Anticommuting sets for the transverse-field Ising model on an infinite decorated chain of three sites per cell

Each site has a spin ½ with Pauli matrices X, Y, Z, and a string is a product of these. H is the sum of h over all shifts of the site numbers by multiples of 3. Enclose the ground-state energy per cell, e₀, for
  (a) h = −Z₁Z₂ − Z₂Z₃ − Z₂Z₄ − Z₂Z₅ − Z₃Z₄ − Z₃Z₆ − 4X₁ − 4X₂ − 4X₃
  (b) h = 4Z₁Z₂ + 4Z₂Z₃ + 2Z₂Z₄ + 4Z₂Z₅ + 4Z₃Z₄ + 4Z₃Z₆ − 4X₁ − 5X₂ − X₃
  (c) h = 3Z₁Z₂ + 2Z₂Z₃ + Z₂Z₄ + Z₂Z₅ + 2Z₃Z₄ + 2Z₃Z₆ − 2X₁ − 2X₂ − X₃

Bounds are rounded outwards (lower ones down, upper ones up). Percentages come from the rounded numbers as printed.

(a) Giving each term its own lowest eigenvalue, e₀ ≥ −18. After averaging the state over shifts, a string and its shifts have the same mean. These terms anticommute:
  Z₁Z₂ with X₁, X₂
  Z₂Z₃ with X₂, X₃
  Z₂Z₄ with X₂, X₄
  Z₂Z₅ with X₂, X₅
  Z₃Z₄ with X₃, X₄
  Z₃Z₆ with X₃, X₆
A sum Σ aP of mutually anticommuting strings squares to Σ a², so it is at least −√(Σ a²). Splitting the terms into such groups,
  −4X₁ − Z₁Z₂ ≥ −√(16 + 1) = −√17
  −4X₂ − Z₂Z₃ ≥ −√(16 + 1) = −√17
  −4X₃ − Z₃Z₄ ≥ −√(16 + 1) = −√17
  −Z₂Z₄ − Z₂Z₅ − Z₃Z₆ ≥ −3 (term by term)
and e₀ ≥ −3 − 3√17 ≥ −15.3694.

Putting a = ⟨P⟩ gives Σ⟨P⟩² ≤ 1 on any such set. These inequalities can be added with weights, even where the sets overlap. The weighted sets
  1 × {Z₁Z₂, X₁}
  1 × {Z₂Z₃, X₂}
  1 × {Z₂Z₄, X₄}
  1 × {Z₃Z₄, X₃}
  1 × {Z₂Z₅, X₂}
  1 × {Z₃Z₆, X₃}
add up to ⟨Z₁Z₂⟩² + ⟨Z₂Z₃⟩² + ⟨Z₂Z₄⟩² + ⟨Z₂Z₅⟩² + ⟨Z₃Z₄⟩² + ⟨Z₃Z₆⟩² + 2⟨X₁⟩² + 2⟨X₂⟩² + 2⟨X₃⟩² ≤ 6. By Cauchy–Schwarz, with each squared coupling divided by its coefficient in that sum,
  ⟨h⟩² ≤ 6·(1 + 1 + 1 + 1 + 1 + 1 + 16/2 + 16/2 + 16/2) = 180,
so e₀ ≥ −6√5 ≥ −13.4165.

For an upper bound, take the state (unnormalized, with Z = 1 on ↑), repeated every three sites:
  3|↑↑↑⟩ + 2|↑↑↓⟩ + 2|↑↓↑⟩ + 2|↑↓↓⟩ + 2|↓↑↑⟩ + 2|↓↑↓⟩ + 2|↓↓↑⟩ + 2|↓↓↓⟩ on sites 2, 3 and 4, with ⟨X₂⟩ = ⟨X₃⟩ = ⟨X₄⟩ = 36/37, ⟨Z₂⟩ = ⟨Z₃⟩ = ⟨Z₄⟩ = ⟨Z₂Z₃⟩ = ⟨Z₂Z₄⟩ = ⟨Z₃Z₄⟩ = 5/37
A term's mean is the product of its parts' means in the blocks. This gives ⟨h⟩ = −(5/37)·(5/37) − 5/37 − 5/37 − (5/37)·(5/37) − 5/37 − (5/37)·(5/37) − 4·(36/37) − 4·(36/37) − 4·(36/37) ≤ −12.1358.

Hence −13.4165 ≤ e₀ ≤ −12.1358, a gap of 11% of the trial energy's depth below the spectrum's mean (at 0). A ring of 12 sites gives −12.466 (uncertified).

(b) Term by term, e₀ ≥ −32. Grouping the terms,
  −4X₁ + 4Z₁Z₂ ≥ −√(16 + 16) = −4√2
  −5X₂ + 4Z₂Z₃ ≥ −√(25 + 16) = −√41
  −X₃ + 4Z₃Z₄ ≥ −√(1 + 16) = −√17
  2Z₂Z₄ + 4Z₂Z₅ + 4Z₃Z₆ ≥ −10 (term by term)
and e₀ ≥ −10 − 4√2 − √17 − √41 ≥ −26.1831.

The weighted sets
  2 × {Z₁Z₂, X₁}
  2 × {Z₂Z₃, X₂}
  1 × {Z₂Z₄, X₂}
  2 × {Z₃Z₄, X₄}
  2 × {Z₂Z₅, X₂}
  2 × {Z₃Z₆, X₃}
add up to 2⟨Z₁Z₂⟩² + 2⟨Z₂Z₃⟩² + ⟨Z₂Z₄⟩² + 2⟨Z₂Z₅⟩² + 2⟨Z₃Z₄⟩² + 2⟨Z₃Z₆⟩² + 4⟨X₁⟩² + 5⟨X₂⟩² + 2⟨X₃⟩² ≤ 11. By Cauchy–Schwarz,
  ⟨h⟩² ≤ 11·(16/2 + 16/2 + 4 + 16/2 + 16/2 + 16/2 + 16/4 + 25/5 + 1/2) = 1177/2,
so e₀ ≥ −√2354/2 ≥ −24.2591.

For an upper bound, start from the uniform mixture with Z₁Z₂ = Z₂Z₃ = Z₃Z₄ = −1, repeated every three sites. With c = cos θ and s = sin θ, U = exp(iθG/2) has U†PU = cP + i·sPG if P anticommutes with G. Apply U, with all its repeats, in turn for
  G = Y₁Z₂, c₁ = 4/5, s₁ = 3/5
  G = Y₂Z₃, c₂ = 12/13, s₂ = 5/13
Only products of the fixed strings have nonzero means in the starting state, so ⟨Z₁Z₂⟩ = −c₁c₂ = −48/65, ⟨Z₂Z₃⟩ = −c₂ = −12/13, ⟨Z₂Z₄⟩ = c₁c₂ = 48/65, ⟨Z₂Z₅⟩ = −c₂² = −144/169, ⟨Z₃Z₄⟩ = −c₁ = −4/5, ⟨Z₃Z₆⟩ = −1, ⟨X₁⟩ = s₁ = 3/5, ⟨X₂⟩ = s₂ = 5/13, ⟨X₃⟩ = 0. This gives ⟨h⟩ = 4·(−48/65) + 4·(−12/13) + 2·(48/65) + 4·(−144/169) + 4·(−4/5) + 4·(−1) − 4·(3/5) − 5·(5/13) = −3397/169 ≤ −20.1005.

Hence −24.2591 ≤ e₀ ≤ −20.1005, a gap of 21% of the trial energy's depth below the spectrum's mean (at 0). A ring of 12 sites gives −20.181.

(c) Term by term, e₀ ≥ −16. Grouping the terms,
  −2X₁ + 3Z₁Z₂ ≥ −√(4 + 9) = −√13
  −2X₂ + 2Z₂Z₃ ≥ −√(4 + 4) = −2√2
  −X₃ + 2Z₃Z₄ ≥ −√(1 + 4) = −√5
  Z₂Z₄ + Z₂Z₅ + 2Z₃Z₆ ≥ −4 (term by term)
and e₀ ≥ −4 − 2√2 − √5 − √13 ≥ −12.6701.

The weighted sets
  3 × {Z₁Z₂, X₁}
  2 × {Z₂Z₃, X₂}
  1 × {Z₂Z₄, X₂}
  2 × {Z₃Z₄, X₄}
  1 × {Z₂Z₅, X₂}
  2 × {Z₃Z₆, X₃}
add up to 3⟨Z₁Z₂⟩² + 2⟨Z₂Z₃⟩² + ⟨Z₂Z₄⟩² + ⟨Z₂Z₅⟩² + 2⟨Z₃Z₄⟩² + 2⟨Z₃Z₆⟩² + 5⟨X₁⟩² + 4⟨X₂⟩² + 2⟨X₃⟩² ≤ 11. By Cauchy–Schwarz,
  ⟨h⟩² ≤ 11·(9/3 + 4/2 + 1 + 1 + 4/2 + 4/2 + 4/5 + 4/4 + 1/2) = 1463/10,
so e₀ ≥ −12.0955.

For an upper bound, start from the uniform mixture with Z₁Z₂ = Z₂Z₃ = Z₃Z₄ = −1, repeated every three sites. Apply U, with all its repeats, in turn for
  G = Y₁Z₂, c₁ = 15/17, s₁ = 8/17
  G = Y₂Z₃, c₂ = 12/13, s₂ = 5/13
Then ⟨Z₁Z₂⟩ = −c₁c₂ = −180/221, ⟨Z₂Z₃⟩ = −c₂ = −12/13, ⟨Z₂Z₄⟩ = c₁c₂ = 180/221, ⟨Z₂Z₅⟩ = −c₂² = −144/169, ⟨Z₃Z₄⟩ = −c₁ = −15/17, ⟨Z₃Z₆⟩ = −1, ⟨X₁⟩ = s₁ = 8/17, ⟨X₂⟩ = s₂ = 5/13, ⟨X₃⟩ = 0. This gives ⟨h⟩ = 3·(−180/221) + 2·(−12/13) + 180/221 − 144/169 + 2·(−15/17) + 2·(−1) − 2·(8/17) − 2·(5/13) ≤ −9.8022.

Hence −12.0955 ≤ e₀ ≤ −9.8022, a gap of 23% of the trial energy's depth below the spectrum's mean (at 0). A ring of 12 sites gives −9.902.